Onsager's bound for 58 ions in a round harmonic trap

58 classical point ions move in three dimensions: 30 of kind A (charge q = 1), 25 of kind B (charge q = 2) and 3 of kind C (charge q = 13). A pair at distance r has the energy qq′/r, and the trap gives each particle qρ²/2, where ρ is its distance from the centre. Enclose the lowest energy E₀.

Bounds are rounded outwards (lower ones down, upper ones up). Gaps come from the printed bounds, and shares of the gap are rounded so that they add up.

Onsager's idea is to smear each charge over a ball of radius a. By Newton's theorem that can only lower the repulsions, and it adds the self-energy 3q²/(5a). The result is a charged fluid, whose energy is convex in its density, so it can't lie below the fluid's equilibrium.

The fluid. A layer that encloses the charge y balances at ρ³ = y, and adds (3/2)(y²)^(1/3) per unit charge, whose integral is 0.9(y⁵)^(1/3). Here y runs from 0 to 119, so ρ runs from 0 to 4.9187 and the energy is 2591.120.

Smearing also raises a particle's trap energy by (3/10)qa². The two costs are least at a³ = q, when the ball has the fluid's density, and then total 0.9q²/a. The table uses the unrounded a.
kind | a | cost each | cost in all
A | 1 | 0.9 | 27.000
B | 1.2599 | 2.85732 | 71.433
C | 2.3513 | 64.68667 | 194.060
Subtracting 292.493 gives E₀ ≥ 2298.62.

The best of 300 numerical descents gives 2298.62 ≤ E₀ ≤ 2301.16. Its particles lie at these ρ:
kind | fluid | crystal | 2a | median distance to the nearest particle of any kind
A | 0.00–4.92 | 1 at 0.39, 1 at 2.36, 28 at 4.15–4.38 | 2.00 | 1.83
B | 0.00–4.92 | 5 at 2.15–2.36, 20 at 3.79–4.18 | 2.52 | 1.93
C | 0.00–4.92 | 3 at 2.85–2.94 | 4.70 | 2.81

Overlapping balls account for 15.6% of the gap (uncertified, from unrounded values): 17 AA pairs within 2.00, the closest at 1.64 (0.3%); 81 AB pairs within 2.26, the closest at 1.75 (3.5%); 25 AC pairs within 3.35, the closest at 2.80 (5.2%); 45 BB pairs within 2.52, the closest at 2.05 (2.9%); 19 BC pairs within 3.61, the closest at 3.03 (3.3%) and 3 CC pairs within 4.70, the closest at 4.28 (0.4%). The rest is the smeared crystal's energy above the fluid's. Relative to the correlation energy, 290.0, by which the crystal undercuts the 2591.120 of the fluid, the gap is 0.88%. Other shapes, each at its best size, do no better:
smearing | lower bound | gap
hollow spheres | 2284.0 | 5.9%
Gaussian clouds | 2288.7 | 4.3%
balls of one radius, 1.749 | 2263.3 | 13%

By the virial theorem the trap holds a third of E₀, so in any ground state its energy is between 766.20 and 767.06.